Gap at charge neutrality of a Dirac cone in a square superlattice with plane group p4mm

In the infinite plane, H = σ·p + U + mσz with p = −i∇ and

U = 0.1 C₁ − 0.2 C₂
m = 0.2
C₁ = cos x + cos y
C₂ = cos x cos y

The coordinates are the phases of the reciprocal basis vectors b₁ and b₂, the second anticlockwise of the first, and energies are in units of ħ|b₁| times the cone's velocity. Reciprocal vectors G = (h, j) have integer entries, and |G|² = h² + j². Number the bands in order as …, −1, 1, …, continuing from the bare cones. Bound Δ = min E₁(k) − max E₋₁(k).

Bounds, including those on ‖W‖ and |k| below, are rounded outwards (lower ones down, upper ones up). Percentages and bounds on Δ come from the printed numbers.

Subdivision and term-by-term estimates bound the two entries of W = U + mσz: −0.2 ≤ 0.2 + 0.1 C₁ − 0.2 C₂ ≤ 0.41 and −0.6 ≤ −0.2 + 0.1 C₁ − 0.2 C₂ ≤ 0.01. So ‖W‖ ≤ 0.6.

H has no lowest level, so a truncated matrix A gives no bound by itself. In the window |E| < 0.79, and for |k| ≤ 0.708, an omitted wave keeps a margin d = |G| − 0.708 − 0.6 − 0.79. If every d is positive, the omitted block of H − E has an inverse between ±1/d, even while W is being switched on. So by the Schur complement, with N states kept, bands −1 and 1 lie between levels N/2 and N/2 + 1 of A − R and the same levels of A + R, where R = Σ W|p⟩⟨p|W/d over the omitted states. A bound counts only if it falls inside the window. Where a coarse search puts the edges:

states | least d | E₋₁ at Γ, in A | certified | E₁ at Γ, in A | certified
18 | (√4 − 0.708) − 1.39 ≈ −0.10 | −0.1953 | no bound | 0.1927 | no bound
42 | (√8 − 0.708) − 1.39 ≈ 0.73 | −0.19523 | [−0.19525, −0.19521] | 0.19257 | [0.19254, 0.19260]

In A, E₁ is too high with 18 states. The lattice's symmetries, with the spin turned to match and time reversed for each reflection, leave 1/8 of the zone, a triangle with corners Γ = (0, 0), X = (1/2, 0) and M = (1/2, 1/2).

k | bare cones | E₋₁ | E₁
Γ | 0, 0 | [−0.196, −0.195] | [0.192, 0.193]
X | −0.50, 0.50 | [−0.516, −0.515] | [0.504, 0.505]
M | −0.71, 0.71 | [−0.682, −0.680] | [0.644, 0.647]

A is affine in k. On a triangle, the top Ritz value of A + R in the centre's states up to band −1 is convex, and so greatest at a corner. Six triangles give E₋₁ ≤ −0.185:

corners | top Ritz value there
Γ, (1/8, 0), (1/16, 1/16) | −0.185, −0.222, −0.209
(1/16, 1/16), (1/8, 0), (1/8, 1/8) | −0.210, −0.221, −0.254
(1/8, 0), (1/4, 0), (1/8, 1/8) | −0.225, −0.303, −0.245
(1/8, 1/8), (1/4, 0), (1/4, 1/4) | −0.254, −0.286, −0.384
(1/4, 0), X, (1/4, 1/4) | −0.304, −0.501, −0.354
(1/4, 1/4), X, M | −0.385, −0.457, −0.641

For E₁, add to A − R a large multiple of the projector on the centre's states up to band −1. By its rank, the least eigenvalue is still at most the level that bounds E₁. That is concave, and so least at a corner. Six triangles give E₁ ≥ 0.182:

corners | least eigenvalue there
Γ, (1/8, 0), (1/16, 1/16) | 0.182, 0.219, 0.207
(1/16, 1/16), (1/8, 0), (1/8, 1/8) | 0.207, 0.218, 0.251
(1/8, 0), (1/4, 0), (1/8, 1/8) | 0.223, 0.300, 0.242
(1/8, 1/8), (1/4, 0), (1/4, 1/4) | 0.251, 0.283, 0.380
(1/4, 0), X, (1/4, 1/4) | 0.301, 0.490, 0.351
(1/4, 1/4), X, M | 0.381, 0.447, 0.612

Conversely, E₋₁ ≥ −0.195248 at Γ and E₁ ≤ 0.192599 there too, so Δ ≤ 0.387847. The slack is the distance to that, as a share of its size. Now bisect the worst cell repeatedly, each half keeping its parent's bound if that is better.

triangles | max E₋₁ ≤ | min E₁ ≥ | Δ ≥ | slack | time
6 + 6 | −0.185 | 0.182 | 0.367 | 5.4% | 63 ms
24 + 24 | −0.195214 | 0.192546 | 0.387760 | 0.022% | 0.3 s

So 0.387760 ≤ Δ ≤ 0.387847. Discarding the cells whose bounds rule them out puts the maximum within 0.0079 of Γ and the minimum within 0.0079 of Γ, up to symmetry.